Ground-state conditions on ⟨Z⟩ for the spin-1/2 XXZ model in a field on a bond-depleted simple cubic lattice, J = (0.5, 1, −0.2, 1), Δ = −0.25, h = 1.5

Spins 1/2 with Pauli matrices X, Y, Z sit on an infinite simple cubic lattice with 1/6 of its bonds removed. Its 3D cell has four sites (A1, A2, B1, B2), and A1(1,0,0) is A1 shifted by (1,0,0) cells. Each cell's ten bonds form four symmetry classes:
class 1, J₁ = 0.5: A1–A1(1,0,0), A2–A2(1,0,0) (making chains)
class 2, J₂ = 1: A1–B1, A1–B1(0,1,0), A2–B2(0,0,1), A2–B2(0,1,1) (making chains)
class 3, J₃ = −0.2: A1–A2, A1–A2(0,1,0) (making chains)
class 4, J₄ = 1: B1–B2, B1–B2(0,1,0) (making chains)
H = Σ J (XᵢXⱼ + YᵢYⱼ + Δ ZᵢZⱼ) − h Σ Zᵢ counts each bond once, with Δ = −0.25 and h = 1.5. Bound m(B), the mean of ⟨Z⟩ over the B sites, from both sides, for every periodic state that has the least energy per site, e.

Bounds and ranges are rounded outwards (lower ends down, upper ends up), and a tiny safety margin can shift even round values. Widths and percentages come from the printed numbers.

Let t₁, t₂, t₃, t₄ be the means of ⟨XX + YY⟩ over each class, z₁, z₂, z₃, z₄ those of ⟨ZZ⟩ over each class and m(A), m(B) those of ⟨Z⟩ over each letter's sites. Then e = 0.25 t₁ + t₂ − 0.1 t₃ + 0.5 t₄ − 0.0625 z₁ − 0.25 z₂ + 0.025 z₃ − 0.125 z₄ − 0.75 m(A) − 0.75 m(B). Averaged over spin rotations about z, a bond has ⟨XX⟩ = ⟨YY⟩ = t/2. A ground state is stationary, ⟨[H, O]⟩ = 0 for any local O. It is also stable, ⟨P†[H, P]⟩ ≥ 0, as no local operator P can lower its energy (Bratteli–Kishimoto–Robinson). Both conditions are linear in the state, so they survive averaging over symmetries.

Call B1 site 0 and its neighbours A1, A1(0,−1,0), B2, B2(0,1,0) sites 1 to 4. Then
  [H, X₀]/2i = −1.5 Y₀ − 0.25 Y₀Z₁ − 0.25 Y₀Z₂ − 0.25 Y₀Z₃ − 0.25 Y₀Z₄ − Z₀Y₁ − Z₀Y₂ − Z₀Y₃ − Z₀Y₄
  [H, Y₀]/2i = 1.5 X₀ + 0.25 X₀Z₁ + 0.25 X₀Z₂ + 0.25 X₀Z₃ + 0.25 X₀Z₄ + Z₀X₁ + Z₀X₂ + Z₀X₃ + Z₀X₄
For P = aX₀ + ibY₀, stability reads a²(1.5 m(B) + 0.5 z₂ + 0.5 z₄ − t₂ − t₄) + 2ab(−1.5 − 0.5 m(A) − 0.5 m(B)) + b²(1.5 m(B) + 0.5 z₂ + 0.5 z₄ − t₂ − t₄) ≥ 0 for all real a and b. In particular a = ±b gives 2m(B) + z₂ + z₄ − 2t₂ − 2t₄ − 3 − m(A) ≥ 0 and 4m(B) + z₂ + z₄ − 2t₂ − 2t₄ + 3 + m(A) ≥ 0.

Any state bounds e from above. These repeat a unit along the given cell vectors, perhaps with commuting or disjoint gates on top, so that interval arithmetic can evaluate them on the infinite lattice.
optimized unit | repeated by | e ≤
eight unentangled spins | (2,0,0) (1,0,−1) (0,1,0) | −2.2417
eight spins with 20 commuting gates exp(−iθSᶻSᶻ), one a bond, in local axes | (2,0,0) (1,0,−1) (0,1,0) | −2.2850
one 16-site cluster | (2,0,0) (1,0,−1) (0,2,0) | −2.2786
one 16-site cluster joined by four 4-site gates | (2,1,0) (2,−1,0) (1,0,1) | −2.2920

The matrix ⟨P†Q⟩ over any list of operators is positive semidefinite in every state. A ground state averaged over symmetries keeps its energy, so entries can be equated under translations and 8 point operations, and many vanish or coincide by spin symmetries and time reversal. Optimizing over the remaining entries, or moments, is a semidefinite program, whose dual certificate is verified in interval arithmetic. Lists are centred on A1 and B1, with 1 included, and reach is the sum of an operator's sites' distances from the centre, in bonds. This positivity uses X, Y, Z to reach 2 (75+51); H's own bond strings to reach 3 (96+60); other Pauli strings on bonds to reach 1 (36+24). Stability uses X, Y, Z to reach 1 (21+15); bond strings to reach 1 (54+36). The equations come from those short products O of two listed operators whose commutator needs no new moment. Each row minimizes and maximizes m(B), and also e where no trial energy is assumed.
row | constraints | moments | equations | m(B) | width, of the possible 2 | e | seconds for m(B)
1 | positivity, and e at most the unentangled state's | 988 | 0 | 0.016 to 0.783 | 38% | ≥ −2.3891 | 1
2 | positivity, and e at most the best trial state's | 988 | 0 | 0.090 to 0.718 | 31% | ≥ −2.3891 | 1
3 | positivity and stationarity, with no trial state | 988 | 6 | −1.000 to 1.000 | 100% | −2.3891 to 2.4500 | 1
4 | row 3, and stability for P on one site | 988 | 6 | −0.439 to 1.000 | 72% | −2.3891 to −1.1514 | 1
5 | row 3, and stability for sums of one-site operators | 988 | 6 | −0.037 to 1.000 | 52% | −2.3891 to −1.4552 | 1
6 | row 5, with bond strings in those sums | 1311 | 29 | 0.172 to 1.000 | 41% | −2.3891 to −1.8166 | 2
7 | row 6 without stationarity | 1311 | 0 | 0.169 to 1.000 | 42% | −2.3891 to −1.8165 | 2
8 | row 6, and e at most the best trial state's | 1311 | 29 | 0.212 to 0.667 | 23% | ≥ −2.3891 | 2
9 | row 8 with longer lists | 3480 | 29 | 0.286 to 0.607 | 16% | ≥ −2.3368 | 24

Row 9 takes products of spins two steps apart to reach 2 (297+162) for positivity. The trial energy alone (row 2) leaves a window of 0.628, stability and stationarity alone (row 6) leave 0.828, and together (row 8) they leave 0.455. With no wavefunction at all, the conditions prove e ≤ −1.8166, which is weaker than even the unentangled state.

The rows' certificates aren't printed. Row 9 gives the best lower bound on e, and a trial state the best upper one. So −2.3368 ≤ e ≤ −2.2920, which is 0.0503 to 0.0951 below the unentangled state's −2.2417. Diagonalizing 16 sites with periods (2,1,0) (2,−1,0) (1,0,1) gives an uncertified −2.3457, which the lower bound rules out for the infinite lattice.
The result is 0.286 ≤ m(B) ≤ 0.607, from row 9. The unentangled state has 0.510, and the best trial state has 0.453. Row 8 also bounds other symmetry-averaged means:
mean | proved range
t₁ | −1.098 to −0.287
t₂ | −1.174 to −0.588
t₃ | −0.336 to 1.063
XX on A1–A1(0,1,0) (2 steps apart) | 0.165 to 0.591
XX on A1–A2(1,0,0) (2 steps apart) | −0.553 to 0.219
XX on A1–A1(1,1,0) (3 steps apart) | −0.639 to −0.054

At other fields, row 6 needs no trial state to give:
h | m(B) | e | width of e's range, relative to its lower end
0.5 | −0.431 to 0.897 | −2.0968 to −0.6382 | 70%
1 | −0.067 to 0.984 | −2.2050 to −1.2129 | 45%
2 | 0.382 to 1.000 | −2.6484 to −2.3750 | 10%
2.5 | 0.599 to 1.000 | −2.9895 to −2.9023 | 2.9%
3.5 | 0.999 to 1.000 | −3.9126 to −3.9124 | 0.0051%